Two-dimensional H₂⁺ at a bond length of 8, odd in x and z: finding a lower bound with a short, complete proof

An electron moves in the xz plane around two fixed nuclei on the z axis: A, of charge 1, at z = −4, and B, of charge 1, at z = 4. Its distances are a from A and b from B. E is the lowest level that is odd in x and z. In atomic units, without the constant Coulomb energy between A and B,
  H = −∇²/2 + V, with V = −1/a − 1/b.
A large variational calculation gives E ≈ −0.334019 (computed), and the continuum for this symmetry starts at 0. The task is to prove a lower bound without a basis set.

Use the elliptic coordinates λ = (a + b)/8 and μ = (a − b)/8, and let p = λ² − μ², so that λ ≥ 1, −1 ≤ μ ≤ 1 and V = −λ/(2p). The lowest state is unique and has no nodes beyond those that its symmetry forces, so it is χ times a function of λ and μ that is even in μ, where χ = xz. As ∇²χ = 0, ∇²(χf) = χΔf, where Δf = ∇²f + 2∇χ·∇f/χ. Then
  |∇λ|² = (λ² − 1)/(16p), |∇μ|² = (1 − μ²)/(16p), ∇λ·∇μ = 0, Δλ = 5λ/(16p) − 1/(8λp), Δμ = 1/(8μp) − 5μ/(16p).

The local energy of φ = χ exp(−S) is
  W = Hφ/φ = V + ΔS/2 − |∇S|²/2.
For any state ψ of this form, integration by parts gives ⟨ψ|H − W|ψ⟩ = ∫|∇ψ − ψ∇φ/φ|²/2 ≥ 0, so E ≥ inf W (Barta's inequality). Here S must be finite inside the region. It may have cusps, but no kink across a line, which would add a delta function to W. To be checked by hand, the proof must be short, so allow at most 15 terms in the numerator of W minus a constant, as one fraction in λ and μ. Limits are for ε → 0⁺. Proved bounds are rounded outwards.

A beam search adds simple terms to S one at a time, within that limit, with constants sized from the variational calculation. At each step it keeps up to three forms of S, judged by their gap to the computed E and the length of the numerator, and in all it tries about 90. The steps below retrace the start of the winning form, and show in hindsight that all but the last fall short of the final bound. Each new term is compared with others that are picked afterwards, from those that do clearly worse, or from the best few of those that are too long for the search.

Start with S = αλ, for which
  W = −α/(16λp) − α²(λ² − 1)/(32p) + (5α − 16)λ/(32p).
A search over simple configurations finds a few that bound inf W from above.
  At λ = 1 + ε, μ = 1 (at B), εW tends to C₁ = 3α/64 − 1/4, which must not be negative.
  At λ = 1/ε + 1, μ = 1 (far away, on the axis, on the side of B), W tends to W₁ = −α²/32.
So inf W ≤ W₁ + 6C₁ = −α²/32 + 9α/32 − 3/2 = −111/128 − (2α − 9)²/128. Whatever the coefficients, that is at most −0.86.

Some candidates for a term βf, with all the coefficients optimized (computed):
  f | terms in the numerator | best β | inf W
  ln(0.5 + λ) | 9 | 1.9 | −0.63
  1/(3 + μ) + 1/(3 − μ) | 21 | −11 | −0.40
  μ² | 6 | −0.96 | −0.40
  λ/(1 + λ) | 11 | 3.5 | −0.63
  λ² | 7 | no gain (meaning under about 1% of what is left to gain)
Another candidate within the limit, μ²/(1 + λ), does better at this step. But the winning form has f = μ², for which Δf = 3(1 − 2μ²)/(8p), so that S = αλ + βμ² and
  W = −α/(16λp) + β(1 − μ²)/(16p) + β/(8p) − α²(λ² − 1)/(32p) + (5α − 16)λ/(32p) − 5βμ²/(16p) − β²μ²(1 − μ²)/(8p).
A search over simple configurations finds a few that bound inf W from above.
  At λ = 1/ε + 1, μ = 0 (far away, in the midplane), W tends to W₁ = −α²/32.
  At λ = 1, μ = 0.75 (between A and B, 1.0 from B), W is W₂ = −9β²/128 + 3α/14 − 3β/56 − 8/7.
So inf W ≤ W₁/2 + W₂/2 = −α²/64 − 9β²/256 + 3α/28 − 3β/112 − 4/7 = −75/196 − (7α − 24)²/3136 − (21β + 8)²/12544. Whatever the coefficients, that is at most −0.382.

Some candidates for a term γf, with all the coefficients optimized (computed):
  f | terms in the numerator | best γ | inf W
  ln(2 + μ) + ln(2 − μ) | 14 | −2.0 | −0.390
  ln(3 + λ + μ) + ln(3 + λ − μ) | 24 | 3.9 | −0.343
  1/λ | 8 | −0.53 | −0.341
  ln(λ) | 7 | 0.68 | −0.339
  ln(1 + μ²) | 14 | −0.51 | −0.389
  λ² | 8 | no gain
The winning form has f = ln(λ), for which Δf = (4 − 1/λ²)/(16p), so that S = αλ + βμ² + γ ln(λ) and
  W = −γ(λ² − 1)/(32λ²p) − γ/(16λ²p) − α/(16λp) + β(1 − μ²)/(16p) + (4β + 5γ)/(32p) + (5α − 16)λ/(32p) − 5βμ²/(16p) − β²μ²(1 − μ²)/(8p) − (γ/λ + α)²(λ² − 1)/(32p).
A search over simple configurations finds a few that bound inf W from above.
  At λ = 1, μ = 1 − ε (at B), εW tends to C₁ = 3α/64 − 3β/32 + 3γ/64 − 1/4, which must not be negative.
  At λ = 1.25, μ = 0.75 (2.0 from B), W is W₁ = −9α²/512 − 9αγ/320 − 63β²/2048 − 9γ²/800 + 93α/640 − 3β/128 + 21γ/200 − 5/8.
  At λ = 2.5, μ = 1 (on the axis, 6.0 from B), W is W₂ = −α²/32 − αγ/40 − γ²/200 + 39α/560 − β/28 + 4γ/175 − 5/21.
So inf W ≤ 5W₁/6 + W₂/6 + C₁/6 = −61α²/3072 − 53αγ/1920 − 105β²/4096 − 49γ²/4800 + 1259α/8960 − 221β/5376 + 6661γ/67200 − 607/1008, which is concave. Whatever the coefficients, that is at most −0.3362.

Some candidates for a term δf, with all the coefficients optimized (computed):
  f | terms in the numerator | best δ | inf W
  μ⁶ | 11 | 0.032 | −0.3363
  μ⁴ | 9 | 0.079 | −0.3351
  1/λ² | 10 | −0.040 | −0.3389
  ln(2 − μ²) | 17 | −0.23 | −0.3363
The winning form has f = μ⁴, for which Δf = (5μ² − 8μ⁴)/(4p), so that S = αλ + βμ² + γ ln(λ) + δμ⁴.
The winning form has one more term, μ⁶, which raises inf W to about −0.33458 (computed). But no short proof is found beyond this step, so stop here.
This step's optimum has α ≈ 3.08, β ≈ −0.951, γ ≈ 0.670 and δ ≈ 0.0790. To leave room to round the coefficients, aim for E ≥ −0.3353. No short proof of that is found, so settle for E ≥ −0.3356. The best bound proved along the way is E ≥ −0.3348, with S = 77λ/25 − 393μ²/400 + 133 ln(λ)/200 + 49μ⁴/400 − μ⁶/50, but its proof is not short enough to check by hand.

Round the coefficients to fractions one at a time, optimizing the rest again. Repeat with larger denominators, and keep the shortest proof found. With S = 3.09λ − 0.955μ² + 0.66 ln(λ) + 0.08μ⁴,
  p(V + 0.3356) = 839λ²/2500 − λ/2 − 839μ²/2500
  pΔS/2 = −33/(1600λ²) − 309/(1600λ) + 33/400 + 309λ/640 − 573/3200 + 653μ²/1600 − 2μ⁴/25
  p|∇S|²/2 = (0.66/λ + 3.09)²(λ² − 1)/32 + (1 − μ²)(0.32μ³ − 1.91μ)²/32
The variables separate, as p(W + 0.3356) = F + G with
  F = −561/(80000λ²) − 5253/(80000λ) + 4701/12800 − 2893λ/20000 + 11911λ²/320000
  G = −573/3200 + 2901μ²/40000 − 2μ⁴/25 − (1 − μ²)(0.32μ³ − 1.91μ)²/32
Numerically, F is lowest near λ = 1.49, at 0.18715, and G near μ = 0.68, at −0.18675. As p > 0, it is enough to prove F ≥ 0.187 and G ≥ −0.187.
Clearing the denominators of F,
  N = 320000λ²(F − 0.187) = −2244 − 21012λ + 57685λ² − 46288λ³ + 11911λ⁴
Put λ = 1 + v, with v ≥ 0. Then
  N = 52 + 3138v − 9713v² + 1356v³ + 11911v⁴
Rounding each coefficient down gives N ≥ 2Q, where
  Q = 26 + 1565v − 4860v² + 675v³ + 5950v⁴
    Its terms come closest to cancelling near v = 0.5, so try simple squares, including some that are small there, and choose among them by linear programming:
    = 4v(1 − 2v)²(391 + 349v) + 26 + v + 3v³ + 366v⁴
Clearing the denominators of G,
  M = 320000(0.187 + G) = 2540 − 13273μ² + 23105μ⁴ − 13248μ⁶ + 1024μ⁸
Using the symmetry, take 0 ≤ μ ≤ 1. Then
  M = 73(1 − μ²)(8 − 17μ²)²/2 + 10μ²(1 − 4μ⁴)² + 580μ⁴(1 − μ²) + 204(1 − μ²)⁵ + μ² + 17μ⁴/2 + μ⁶/2 + 4μ⁸ + 44μ¹⁰
In the final forms, every term is a product of squares and of factors that are nonnegative in the allowed ranges, so W ≥ −0.3356 everywhere, and E ≥ −0.3356.